Certified correlations of the spin-(½, 1, ½) Heisenberg isosceles triangular tube

Each cell n ∈ ℤ has spins aₙ, bₙ and cₙ of lengths ½, 1 and ½ (ħ = 1), and

H = Σₙ [aₙ·aₙ₊₁ + bₙ·bₙ₊₁ + cₙ·cₙ₊₁ + 0.25 (aₙ·bₙ + bₙ·cₙ) + 0.75 aₙ·cₙ].

Bound the mean of O = cₙ·aₙ₊₂, averaged over n, in every ground state, and then other correlations.

Bounds, including those on probabilities, are rounded outwards (lower ones down, upper ones up). Widths and probabilities come from the printed bounds.

The spectrum of O runs from −0.75 to 0.25. A matrix-product state of bond dimension χ = 48 has energy at most U = −2.4683 per cell. A ground state of H is a trial state for H + tΣₙO, so if that operator's energy is at least L(t), then t⟨O⟩ ≥ L(t) − U.

Averaged over translations, any state's density matrix on the consecutive sites b₁, c₁, a₂, b₂, c₂, a₃, b₃, c₃, a₄ (written b₁…a₄) has equal marginals on its first and last six spins. Minimizing the energy over all such matrices, at round values of t picked with hindsight from the optimization below, gives:

t | L(t) | ⟨O⟩
−2 | −2.843 | ≤ 0.188
−1 | −2.648 | ≤ 0.180
−0.5 | −2.611 | ≤ 0.286
0.5 | −2.760 | ≥ −0.584
1 | −2.927 | ≥ −0.459
2 | −3.400 | ≥ −0.466

With t optimized for each side, and shown rounded, the interval closes as follows. Each row rests on separate certificates, which are not printed. Widths are fractions of the operator's spectral range.

best cluster tried of each length, by L(0) | L(0) | best t (lower, upper) | ⟨O⟩ | width | time
b₁…b₃ | −3.088 | 3.7, −18.01 | −0.697 to 0.248 | 95% | 0.2 s
a₁…b₃ | −2.846 | 2.723, −4.15 | −0.545 to 0.229 | 77% | 0.3 s
b₁…a₄ | −2.650 | 1.34, −1.22 | −0.448 to 0.177 | 63% | 1 s

Without any U, b₁…a₄ allows −0.75 to 0.25; with U = −1.729 (χ = 1), −0.731 to 0.25; with U = −2.063 (χ = 2), −0.649 to 0.25; with U = −2.261 (χ = 4), −0.569 to 0.25; with U = −2.393 (χ = 8), −0.499 to 0.225.

The same method bounds other means. The last two columns, from the density matrix that gives L(0) and from the trial state, are uncertified.

operator | spectral range | proved on b₁…a₄ | width | at L(0) | trial state
aₙ·aₙ₊₁ | 1 | −0.501 to −0.240 | 26% | −0.448 | −0.386
bₙ·bₙ₊₁ | 3 | −1.501 to −1.300 | 6.7% | −1.490 | −1.393
aₙ·bₙ | 1.5 | −0.689 to 0.464 | 77% | −0.106 | −0.079
aₙ·cₙ | 1 | −0.624 to 0.133 | 76% | −0.279 | −0.353
cₙ·aₙ₊₁ | 1 | −0.174 to 0.25 | 42% | 0.175 | 0.198
bₙ·aₙ₊₁ | 1.5 | −0.562 to 0.480 | 69% | 0.087 | 0.064
cₙ·aₙ₊₂ | 1 | −0.448 to 0.177 | 63% | −0.153 | −0.152
aₙ·cₙ₊₁ | 1 | −0.286 to 0.25 | 54% | 0.206 | 0.198
bₙ·aₙ₊₂ | 1.5 | −0.637 to 0.481 | 75% | −0.076 | −0.048

These averages over n have consequences. The spins bₙ and bₙ₊₁ are entangled for at least some n, as −1.3 < −1, the limit for separable states. The spins aₙ and bₙ add up to ½ with mean probability 2.4 to 79.3%. The signs of ⟨aₙ·bₙ⟩, ⟨aₙ·cₙ⟩, ⟨cₙ·aₙ₊₁⟩, ⟨bₙ·aₙ₊₁⟩, ⟨cₙ·aₙ₊₂⟩, ⟨aₙ·cₙ₊₁⟩ and ⟨bₙ·aₙ₊₂⟩ stay open.